Glauber dynamics of a lattice gas on the breathing pyrochlore lattice

Every site of the breathing pyrochlore lattice (each site has 3 up-tetrahedron bonds and 3 down-tetrahedron bonds) has a particle (●) or none (○). A configuration's weight has a factor 3 per up-tetrahedron bond with both ends occupied, 3/2 per down-tetrahedron bond with both ends occupied and 1/8 per particle. At rate 1 each site is redrawn given the rest. Bound the generator's least nonzero decay rate Δ, for all large periodic systems whose sides are multiples of 6 cells.

All bounds and ranges are rounded outwards (lower limits down, upper ones up). The percentage width comes from the printed bounds.

Dobrushin's bound. A one-site difference between two coupled copies heals at rate 1. It spreads to a neighbour no faster than its influence, the total variation by which it changes that neighbour's law. So Δ ≥ 1 − Σ influence. Throughout, outside neighbours are treated as independent, even if shared or adjacent, which only adds cases. A site's law, as one neighbour (the partner) changes, with one row for each value of its odds:
other neighbours | odds ●:○ without the partner | P(●) if the partner is ●, ○ | influence (decimals rounded up)
up-tetrahedron bond (largest only):
up-tetrahedron ●●, down-tetrahedron ●○○ | 27:16 | 81/97, 27/43 | 864/4171
up-tetrahedron ●●, down-tetrahedron ○○○ | 9:8 | 27/35, 9/17 | 144/595
up-tetrahedron ●○, down-tetrahedron ●●● | 81:64 | 243/307, 81/145 | 0.2330
up-tetrahedron ●○, down-tetrahedron ●●○ | 27:32 | 81/113, 27/59 | 1728/6667
up-tetrahedron ●○, down-tetrahedron ●○○ | 9:16 | 27/43, 9/25 | 288/1075
up-tetrahedron ●○, down-tetrahedron ○○○ | 3:8 | 9/17, 3/11 | 48/187
up-tetrahedron ○○, down-tetrahedron ●●● | 27:64 | 81/145, 27/91 | 0.2620
up-tetrahedron ○○, down-tetrahedron ●●○ | 9:32 | 27/59, 9/41 | 576/2419
down-tetrahedron bond (largest only):
up-tetrahedron ●●●, down-tetrahedron ○○ | 27:8 | 81/97, 27/35 | 216/3395
up-tetrahedron ●●○, down-tetrahedron ●● | 81:32 | 243/307, 81/113 | 0.0748
up-tetrahedron ●●○, down-tetrahedron ●○ | 27:16 | 81/113, 27/43 | 432/4859
up-tetrahedron ●●○, down-tetrahedron ○○ | 9:8 | 27/43, 9/17 | 72/731
up-tetrahedron ●○○, down-tetrahedron ●● | 27:32 | 81/145, 27/59 | 864/8555
up-tetrahedron ●○○, down-tetrahedron ●○ | 9:16 | 27/59, 9/25 | 144/1475
up-tetrahedron ●○○, down-tetrahedron ○○ | 3:8 | 9/25, 3/11 | 24/275
up-tetrahedron ○○○, down-tetrahedron ●● | 9:32 | 27/91, 9/41 | 288/3731
With the largest influences rounded up, 1 − (3·0.268 + 3·0.101) is about −0.11, so it fails.

Pairs. Minus the generator is a sum H of projectors hₓ = 1 − (conditional average over site x), which commute unless adjacent, so H² ≥ H + Σ{h,h′} over bonds. Also {h,h′} ≥ −c(h + h′), with c the two sites' maximal correlation given the rest. The largest distinct values:
bond | their odds without each other | joint weights | c²
up-tetrahedron | 9:16, 9:16 | [[243,144], [144,256]] | 41472²/(387·400·387·400) = 0.0718
down-tetrahedron | 27:32, 27:32 | [[2187,1728], [1728,2048]] | 1492992²/(3915·3776·3915·3776) = 0.0102
So the largest c on each bond equals the largest influence, and this gains nothing on Dobrushin.

The coefficient of h may depend on the other sites, which h leaves alone. An exact check shows {h,h′} + ah + a′h′ ≥ 0 with these a, listed by the site's odds without its partner, for partner ●, ○:
up-tetrahedron bond: 243:64 → 0.2931, 0.0871; 81:32 → 0.2865, 0.1214; 81:64 → 0.3313, 0.1742; 27:16 → 0.2812, 0.1617; 27:32 → 0.3068, 0.2134; 27:64 → 0.2957, 0.2378; 9:8 → 0.2777, 0.2082; 9:16 → 0.2865, 0.2503; 9:32 → 0.2548, 0.2579; 3:8 → 0.2594, 0.2844; 3:16 → 0.2143, 0.2713; 1:8 → 0.1731, 0.2834
down-tetrahedron bond: 243:32 → 0.0375, 0.0292; 81:16 → 0.0514, 0.04; 81:32 → 0.0806, 0.0624; 27:8 → 0.068, 0.0528; 27:16 → 0.0971, 0.0752; 27:32 → 0.1158, 0.0872; 9:8 → 0.1064, 0.0882; 9:16 → 0.1114, 0.0881; 9:32 → 0.0927, 0.0715; 3:8 → 0.1005, 0.0832; 3:16 → 0.0732, 0.0607; 1:8 → 0.0562, 0.0471
Over its bonds, a site's a add up, for example, to 3·0.2931 + 3·0.0375 = 0.9918 amid up-tetrahedron ●●●, down-tetrahedron ●●●; 0.1214 + 2·0.3068 + 0.0624 + 2·0.0971 = 0.9916 amid up-tetrahedron ●●○, down-tetrahedron ●●○; 0.1617 + 2·0.2865 + 2·0.0752 + 0.1064 = 0.9915 amid up-tetrahedron ●●○, down-tetrahedron ●○○; 0.2082 + 2·0.2594 + 3·0.0882 = 0.9916 amid up-tetrahedron ●●○, down-tetrahedron ○○○; 2·0.1742 + 0.2957 + 3·0.1158 = 0.9915 amid up-tetrahedron ●○○, down-tetrahedron ●●●; 2·0.2134 + 0.2548 + 0.0872 + 2·0.1114 = 0.9916 amid up-tetrahedron ●○○, down-tetrahedron ●●○; 2·0.2503 + 0.2143 + 2·0.0881 + 0.1005 = 0.9916 amid up-tetrahedron ●○○, down-tetrahedron ●○○; 3·0.2579 + 0.0715 + 2·0.0732 = 0.9916 amid up-tetrahedron ○○○, down-tetrahedron ●●○. The largest possible sum is 0.9918, so Δ ≥ 0.0082.

Clusters. A semidefinite program shares the products in H² among the bonds and the connected sets of k sites, so that each set's Σb{h,h′} + Σah is ≥ 0 for every boundary. Then Δ ≥ 1 − Σa, summed over the sets that contain a site.
k | shapes | boundary cases | Δ ≥ (each a constant) | Δ ≥ (each a depends on the neighbours) | unknowns in the latter | seconds
2 | 2 | 156 | fails (≈ −0.11) | 0.00874 | 48 | 0.09
3 | 3 | 1692 | fails (≈ −0.041) | 0.0719 | 185 | 4
Without the positive products of non-neighbours, k = 3 gives 0.0719.

Upper bound. Δ ≤ ⟨H²⟩/⟨H⟩ for any test function. Take Σεₓuₓ, with u = 1, 0 on ●, ○ and ε of one sign. With dₓ = hₓuₓ, the ratio is 1 + 2Σ_bonds Re(ε*ε′)⟨dd′⟩/Σ_sites |ε|²⟨d²⟩. Each average lies between its extremes over all boundary conditions of a surrounding patch:
patch | ⟨d²⟩ | ⟨dd′⟩ up-tetrahedron | ⟨dd′⟩ down-tetrahedron | Δ ≤
10 sites (0.02 s) | 0.121 to 0.182 | −0.0419 to −0.0225 | −0.0137 to −0.0066 | 0.521
14 sites (0.04 s) | 0.123 to 0.181 | −0.0417 to −0.0233 | −0.0135 to −0.0067 | 0.503
20 sites (0.6 s) | 0.128 to 0.178 | −0.0408 to −0.0243 | −0.0132 to −0.0069 | 0.475
Per cell, the last is 1 + (−12·0.0243 − 12·0.0069)/(4·0.178). So 0.0719 ≤ Δ ≤ 0.475, a width of 85% of the upper bound.